The saturation field of the Hubbard model on the Shastry–Sutherland lattice

Spin-½ electrons move on an infinite two-dimensional lattice with sites A, B, C and D in each cell. Each cell's bonds, with the far end's cell offset in brackets, are of two types:
  α (sides): A–B, A–C, B–D, C–D, B–A(1,0), D–C(1,0), C–A(0,1), D–B(0,1), with t = 1
  β (dimers): A–D, B–C(1,−1), with t = 1.5
Each site has five bonds.

  H = −Σ_bonds t T_ij + Σ_sites U d_i,

with T_ij = Σ_σ (c†_iσ c_jσ + h.c.), n_i = n_i↑ + n_i↓ and d_i = n_i↑ n_i↓. Here U = 4. There is n = 1 electron per site. A field adds −ω times the total Sᶻ. What is the least ω = ω_c at which the state with all spins up is a ground state?

Bounds are rounded outwards (lower ones down, upper ones up), and Lanczos's values of Δ up. Percentages come from the printed bounds.

A lower bound on ω_c. The polarized state cannot hop, and is an eigenstate of H with energy 0 per site. If one flipped spin changes H by Δ, a dilute gas of them wins for ω < −Δ. Apply S⁻_A − S⁻_B − S⁻_C + S⁻_D, summed over the cells R with phase exp(ik·R) at k = (0, 0). Lanczos's recursion from this state has the diagonal elements 0, 4, 4, 4, 4 and squared couplings 16, 24.5, 193/14, 27374/1351. Two vectors give Δ = 2 − √(4 + 16) ≤ −2.4721, and further ones −3.6257, −3.9650 and −4.1472.
A larger basis has every configuration, up to translation, that H reaches in a few steps from a flip within one site. With 132 of them, the lowest Δ is about −4.088 at k = (0, 0), −4.191 at (0, π/2), −4.012 at (0, π), −4.189 at (π/3, π/3), −3.978 at (2π/3, 2π/3), −3.843 at (π, π/2) and −3.589 at (π, π). At k = (0, π/2) the proved bounds are:
steps | configurations | ω_c is at least
1 | 24 | 3.0279
2 | 68 | 3.8949
3 | 132 | 4.1909
4 | 216 | 4.3206
6 | 452 | 4.4121
8 | 772 | 4.4384
The flip can also fall apart. A hole at k = (π/2, π/6) changes H by at most −2.8332, and a distant down electron at k = (0, 0) by at most −1.5000, so ω_c ≥ 4.3332, which is no better.

An upper bound. Spread the terms of one cell of H − ωSᶻ − μ Σ n_i over equivalent places in a cluster operator h, or in several (I, II, …). The whole is then a positive sum of symmetric copies of these, so if all spins up is lowest in each, it is an exact ground state. The table has the least ω for which this was proved, with each type of term's total shared equally and with the shares optimized. In equal sharing, each of several clusters counts once for every symmetric copy that it has per cell. All sites are equivalent. Sites are named by position, so B10 is site B of cell (1,0).
row | sites | bonds | equal weights | optimized | excess over 4.4384 | seconds
(a) | A00 D00; A00 B00 | 1β; 1α | 13.133 | 9.181 | 107% | <0.1
(b) | A00 B00 D00 | 2α 1β | 6.502 | 6.008 | 35% | <0.1
(c) | A00 B00 C00 D00 | 4α 1β | 6.450 | 5.685 | 28% | <0.1
(d) | A00 B00 D00 B01 C10 | 4α 2β | 7.232 | 5.531 | 25% | 0.2
(e) | A00 B00 C00 D00 B01 | 5α 1β | 8.342 | 5.592 | 26% | 0.2
(f) | A00 B00 C00 D00 B01 C10 | 6α 2β | 7.007 | 5.361 | 21% | 0.8
(g) | A01 B01 D01 B02 C10 A11 C11 | 7α 3β | 6.943 | 5.322 | 20% | 4
(h) | B01 C10 A11 B11 C11 D11 B12 | 7α 2β | 7.613 | 5.315 | 20% | 3

Row (a), with sites numbered from 1 as listed, has bonds β 12 in I and α 12 in II. At ω = 9.19 and μ = 1.068, take
  h on I = −3 T_12 + 4.355(d_1 + d_2)/2 − 1.007(n_1 + n_2)/2 − 10.026(Sᶻ_1 + Sᶻ_2)/2.
  h on II = −8 T_12 + 11.645(d_1 + d_2)/2 − 3.265(n_1 + n_2)/2 − 26.734(Sᶻ_1 + Sᶻ_2)/2.
All spins up has −6.02 and −16.632. With Sᶻ lower by ½, 1, 3/2, … the lowest levels exceed that by about 0.01, 0.004, 5.02, 10.03 on I; 0.32, 0.02, 13.68, 26.73 on II. So ω_c ≤ 9.19. The table's 9.181 has a separate certificate, not shown, with less rounded coefficients.

Row (b) has bonds α 12 23, β 13. At ω = 6.01 and μ = 1.133, take
  h = −8(T_12 + T_23)/2 − 3 T_13 + 8.185(d_1 + d_3)/2 + 7.815 d_2 − 1.369(n_1 + n_3)/2 − 3.163 n_2 − 14.5(Sᶻ_1 + Sᶻ_3)/2 − 9.54 Sᶻ_2.
All spins up has −16.552. The levels exceed that by about 0.46, 0.004, 0.13, 7.04, 16.51, 24.04. So ω_c ≤ 6.01. The table's 6.008 has a separate certificate.

Row (d) has bonds α 12 23 34 35, β 13 45. At ω = 5.54 and μ = 1.156, take
  h = −1.933 T_12 − 2.249 T_23 − 3.818(T_34 + T_35)/2 − 1.635 T_13 − 1.365 T_45 + 1.557 d_1 + 3.034 d_2 + 8.05 d_3 + 3.359(d_4 + d_5)/2 − 0.084 n_1 − 1.147 n_2 − 2.806 n_3 − 0.587(n_4 + n_5)/2 − 3.528 Sᶻ_1 − 4.757 Sᶻ_2 − 7.521 Sᶻ_3 − 6.354(Sᶻ_4 + Sᶻ_5)/2.
All spins up has −15.704. The levels exceed that by about 0.05, 0.007, 0.15, 0.45, 0.85, 3.99, 6.84, 10.51, 17.65, 22.16. So ω_c ≤ 5.54. The table's 5.531 has a separate certificate.

Row (f) has bonds α 12 13 24 34 45 46, β 14 56. At ω = 5.37 and μ = 1.068, take
  h = −2.581(T_12 + T_13)/2 − 2.796(T_24 + T_34)/2 − 2.623(T_45 + T_46)/2 − 2.079 T_14 − 0.921 T_56 + 3.043 d_1 + 3.768(d_2 + d_3)/2 + 7.268 d_4 + 1.921(d_5 + d_6)/2 − 0.411 n_1 − 1.47(n_2 + n_3)/2 − 2.18 n_4 − 0.211(n_5 + n_6)/2 − 4.418 Sᶻ_1 − 5.735(Sᶻ_2 + Sᶻ_3)/2 − 6.986 Sᶻ_4 − 4.341(Sᶻ_5 + Sᶻ_6)/2.
All spins up has −15.012. The levels exceed that by about 0.04, 0.006, 0.09, 0.27, 0.62, 2.32, 3.33, 5.52, 7.52, 10.96, 17.38, 21.48. So ω_c ≤ 5.37. The table's 5.361 has a separate certificate.

Row (h) is best, and equal weights reach only 6.45. Result: 4.4384 ≤ ω_c ≤ 5.315. So no larger complex can lie more than 0.8766 per flip below the best of the trial states. The upper bound comes from row (h), by a separate certificate that is not shown.